Proving Temple's hypothesis for ¹Σ⁺, ³Σ⁺ and ³Π in BeHe₂⁶⁺ (line with spacings R and 3R/2, R = 1 bohr)

Two electrons move in the continuum around fixed nuclei: He(1), He(2) and Be lie on a line in that order, with spacings R and 3R/2, where R = 1. In atomic units Ĥ = h₁ + h₂ + 1/r₁₂, with h = −∇²/2 − 2/r_He(1) − 2/r_He(2) − 4/r_Be. Energies omit the nuclear repulsion, 4/1 + 8/1.5 + 8/2.5 ≈ 12.533. The point group is C∞v, of whose rotations about the z axis only multiples of 45° are used to sort the states. In each of the sectors ¹Σ⁺ (totally symmetric), ³Σ⁺ and ³Π (transforming like x), the levels are E₀ ≤ E₁ ≤ …, with each multiplet counted once. How much repulsion must a bound on E₁ keep for Temple's inequality to bound E₀?

Bounds are rounded outwards (lower ones and ρ down, upper ones up). Gaps and widths come from the printed numbers, and the gaps are rounded up.

For a normalized ψ of K symmetrized correlated Gaussians, λ = ⟨Ĥ⟩ is an upper bound and r = (Ĥ − λ)ψ is the residual. If λ < ρ ≤ E₁, then (Ĥ − E₀)(Ĥ − ρ) ≥ 0, which gives Temple's E₀ ≥ λ − ‖r‖²/(ρ − λ). Even with half its kinetic energy, h is certified to stay above −21. So with T the electrons' kinetic energy and any s > 0, Ĥ + c ≥ (T + s)/2 for c = 42 + s/2. Dividing the product by Ĥ + c discounts the residual's short wavelengths, and gives the weighted bound E₀ ≥ λ − μ(ρ + c)/(ρ − λ) for a certified μ ≥ 2⟨r|(T + s)⁻¹|r⟩. Both norms are rounded up far enough to cover the rounding of λ.

The states of h below −1.52 are counted by the eigenvalues above 1 of its Birman–Schwinger kernel. Expanding that in 1950 Sturmians, with a bound on the rest, shows that eigenvalue number 29 is at most 0.981, so there are only 28: 10×σ + 5×π + 3×δ + φ. Gaussian orbitals |i⟩ approximate those, and 2×π + 3×σ more, marked °, allow for correlation. Bounds on their residuals prove h ≥ Σ eᵢ|i⟩⟨i| − 1.52(1 − P), where P projects on all 35. These are the main ones used below, with their radius about the centre of charge, their mean inverse distance from each kind of centre (which shows where they sit) and their e:

orbital | √⟨r²⟩ | ⟨1/r_He(1)⟩ | ⟨1/r_He(2)⟩ | ⟨1/r_Be⟩ | e
1σ | 1.07 | 0.40 | 0.68 | 3.98 | −10.155
2σ | 1.01 | 1.26 | 2.07 | 0.67 | −6.649
3σ | 1.41 | 1.70 | 1.11 | 0.71 | −4.903
1π | 1.37 | 0.50 | 0.77 | 0.95 | −4.130
4σ | 1.8 | 0.41 | 0.63 | 1.00 | −3.569
5σ | 1.7 | 0.71 | 1.03 | 0.93 | −3.402
2π | 1.7 | 0.70 | 0.78 | 0.69 | −3.277
6σ | 2.0 | 0.75 | 0.66 | 0.63 | −2.700
7σ | 2.7 | 0.66 | 0.54 | 0.42 | −2.298
3π | 2.5 | 0.46 | 0.54 | 0.50 | −2.289
4π | 2.4 | 0.51 | 0.50 | 0.54 | −2.176
5π | 3.1 | 0.39 | 0.44 | 0.42 | −1.845
7π° | 1.9 | 0.44 | 0.69 | 1.66 | −0.771
13σ° | 1.9 | 0.59 | 0.87 | 3.24 | −0.291

Without repulsion a configuration has its bare energy, the sum of its e. A state with an electron outside P is only known to lie above −10.155 − 1.52 = −11.675, a ceiling on every bound from these orbitals. Bazley's projection restores part of the repulsion: by Cauchy–Schwarz, 1/r₁₂ is at least the operator that is (Q r₁₂ Q)⁻¹ on a set Q of configurations and 0 elsewhere, so that replacement lowers every level. A bound is set either by an eigenvalue of the matrix inside Q or by something left outside. Q starts from the lowest two configurations. Each later step adds the lowest one outside if that holds the bound down, and otherwise the one that gains most at that step. The first few give a certificate: with their bare energies D on a diagonal and a rounded matrix M ≥ Q r₁₂ Q, completing squares in D + M⁻¹ − x leaves as many negative ones as there are eigenvalues below x. That is done with the exact M⁻¹ and shown rounded, without terms under 0.0005, and rounding M and x can leave it a little below the table's row for the same configurations. The conclusions use each table's last row, and not these short certificates. Each table also shows how far below λ the two bounds on E₀ fall with that ρ, rounded up.

¹Σ⁺ has 13·14/2 (σ⊗σ) + 7·8/2 (π⊗π) + 3·4/2 (δ⊗δ) + 1·2/2 (φ⊗φ) = 126 configurations. With K = 256 (42 s), λ = −17.9811606, ‖r‖² = 0.926, s = 10, c = 47 and μ = 1.37×10⁻⁶.

added to Q | its bare energy | ρ set by | ρ | ρ − λ | Temple gap | weighted gap
nothing |  | 1σ 2σ | −16.804 | 1.1771606 | 0.787 | 0.0000352
(1σ)² | −10.155 − 10.155 = −20.310 | 1σ 2σ | −16.804 | 1.1771606 | 0.787 | 0.0000352
1σ 2σ | −10.155 − 6.649 = −16.804 | Q's matrix | −16.226 | 1.7551606 | 0.528 | 0.0000241
1σ 3σ | −10.155 − 4.903 = −15.058 | Q's matrix | −16.195 | 1.7861606 | 0.519 | 0.0000237
1σ 6σ | −10.155 − 2.700 = −12.855 | Q's matrix | −16.191 | 1.7901606 | 0.518 | 0.0000236
(2σ)² | −6.649 − 6.649 = −13.298 | Q's matrix | −16.189 | 1.7921606 | 0.517 | 0.0000236
1σ 13σ° | −10.155 − 0.291 = −10.446 | Q's matrix | −16.188 | 1.7931606 | 0.517 | 0.0000236
all 126 |  | Q's matrix | −16.168 | 1.8131606 | 0.511 | 0.0000233

Dropping the repulsion already gives ρ > λ. For the first three, with x = −16.196:

rows of M | rows of M⁻¹, to four decimals | diagonal of D + M⁻¹ − x
0.552  −0.085  −0.072 | 1.8416  0.1150  0.0940 | −2.2724
−0.085  1.753  −0.480 | 0.1150  0.6178  0.1526 | 0.0098
−0.072  −0.480  1.997 | 0.0940  0.1526  0.5408 | 1.6788

The quadratic form is about −2.272(v₁ − 0.051v₂ − 0.041v₃)² + 1.683(v₃ + 0.094v₂)² + 0.0009v₂². Outside Q nothing is below 1σ 4σ at −13.724, so E₁ ≥ −16.196, against the table's −16.195.

³Σ⁺ has 13·12/2 (σ⊗σ) + 7·6/2 (π⊗π) + 3·2/2 (δ⊗δ) = 102 configurations. With K = 256 (41 s), λ = −16.184992, ‖r‖² = 0.909, s = 10, c = 47 and μ = 6.51×10⁻⁶.

added to Q | its bare energy | ρ set by | ρ | ρ − λ | Temple gap | weighted gap
nothing |  | 1σ 3σ | −15.058 | 1.126992 | 0.807 | 0.000185
1σ 2σ | −10.155 − 6.649 = −16.804 | 1σ 3σ | −15.058 | 1.126992 | 0.807 | 0.000185
1σ 3σ | −10.155 − 4.903 = −15.058 | Q's matrix | −14.524 | 1.660992 | 0.548 | 0.000128
1σ 5σ | −10.155 − 3.402 = −13.557 | Q's matrix | −14.501 | 1.683992 | 0.540 | 0.000126
1σ 6σ | −10.155 − 2.700 = −12.855 | Q's matrix | −14.491 | 1.693992 | 0.537 | 0.000125
1σ 7σ | −10.155 − 2.298 = −12.453 | Q's matrix | −14.487 | 1.697992 | 0.536 | 0.000125
3σ 5σ | −4.903 − 3.402 = −8.305 | Q's matrix | −14.485 | 1.699992 | 0.535 | 0.000125
all 102 |  | Q's matrix | −14.464 | 1.720992 | 0.529 | 0.000124

Dropping the repulsion already gives ρ > λ. For the first three, with x = −14.502:

rows of M | rows of M⁻¹, to four decimals | diagonal of D + M⁻¹ − x
1.773  −0.455  0.050 | 0.5993  0.1398  0.0227 | −1.7027
−0.455  2.028  −0.478 | 0.1398  0.5625  0.1614 | 0.0065
0.050  −0.478  1.623 | 0.0227  0.1614  0.6630 | 1.6080

The quadratic form is about −1.703(v₁ − 0.082v₂ − 0.013v₃)² + 1.608(v₃ + 0.101v₂)² + 0.0014v₂². Outside Q nothing is below 1σ 4σ at −13.724, so E₁ ≥ −14.502, against the table's −14.501.

³Π has 13·7 (σ⊗π) + 7·3 (π⊗δ) + 3·1 (δ⊗φ) = 115 configurations. With K = 256 (66 s), λ = −13.49529, ‖r‖² = 1.52, s = 10, c = 47 and μ = 3.62×10⁻⁵. This ψ also reaches ³Φ, which Bazley's bound puts above −11.675.

added to Q | its bare energy | ρ set by | ρ | ρ − λ | Temple gap | weighted gap
nothing |  | 1σ 2π | −13.432 | 0.06329 | 24.1 | 0.01920
1σ 1π | −10.155 − 4.130 = −14.285 | 1σ 2π | −13.432 | 0.06329 | 24.1 | 0.01920
1σ 2π | −10.155 − 3.277 = −13.432 | Q's matrix | −12.864 | 0.63129 | 2.41 | 0.00196
1σ 4π | −10.155 − 2.176 = −12.331 | Q's matrix | −12.851 | 0.64429 | 2.36 | 0.00192
1σ 7π° | −10.155 − 0.771 = −10.926 | Q's matrix | −12.839 | 0.65629 | 2.32 | 0.00189
1σ 5π | −10.155 − 1.845 = −12.000 | Q's matrix | −12.823 | 0.67229 | 2.27 | 0.00185
1σ 3π | −10.155 − 2.289 = −12.444 | Q's matrix | −12.820 | 0.67529 | 2.26 | 0.00184
all 115 |  | Q's matrix | −12.804 | 0.69129 | 2.20 | 0.00180

Dropping the repulsion already gives ρ > λ. For the first three, with x = −12.852:

rows of M | rows of M⁻¹, to four decimals | diagonal of D + M⁻¹ − x
1.397  −0.380  −0.168 | 0.7684  0.1608  0.0737 | −0.6646
−0.380  1.970  −0.336 | 0.1608  0.5532  0.0857 | −0.0268
−0.168  −0.336  2.484 | 0.0737  0.0857  0.4192 | 0.9402

The quadratic form is about 0.940(v₃ + 0.078v₁ + 0.091v₂)² − 0.670(v₁ − 0.230v₂)² + 0.0008v₂². Outside Q nothing is below 1σ 3π at −12.444, so E₁ ≥ −12.852, against the table's −12.851.

Below, E₀ is enclosed by λ and the smallest gap. Separate Ritz calculations bound E₁ from above. The width of E₀'s enclosure is given relative to the ionization energy (the ion's ground energy, from a separate trial function, less this level's upper bound: −10.149 + 17.981 = 7.832 for ¹Σ⁺, −10.149 + 16.184 = 6.035 for ³Σ⁺, −10.149 + 13.495 = 3.346 for ³Π).

sector | leading configurations of E₀ → E₁ (uncertified) | E₀ | width | E₁ | E₁ − E₀
¹Σ⁺ | (1σ)² (97%) → 1σ 2σ (97%) | [−17.9811839, −17.9811606] | 0.00030% | [−16.168, −16.141] | [1.813, 1.841]
³Σ⁺ | 1σ 2σ (99%) → 1σ 3σ (97%) | [−16.185116, −16.184992] | 0.0021% | [−14.464, −14.444] | [1.720, 1.742]
³Π | 1σ 1π (91%) → 1σ 2π (88%) | [−13.49709, −13.49529] | 0.054% | [−12.804, −12.773] | [0.691, 0.725]

The lowest triplet is ³Σ⁺, as the same methods give ³Π ≥ −13.49709, ³Δ ≥ −12.208 and at least −11.675 in every other sector.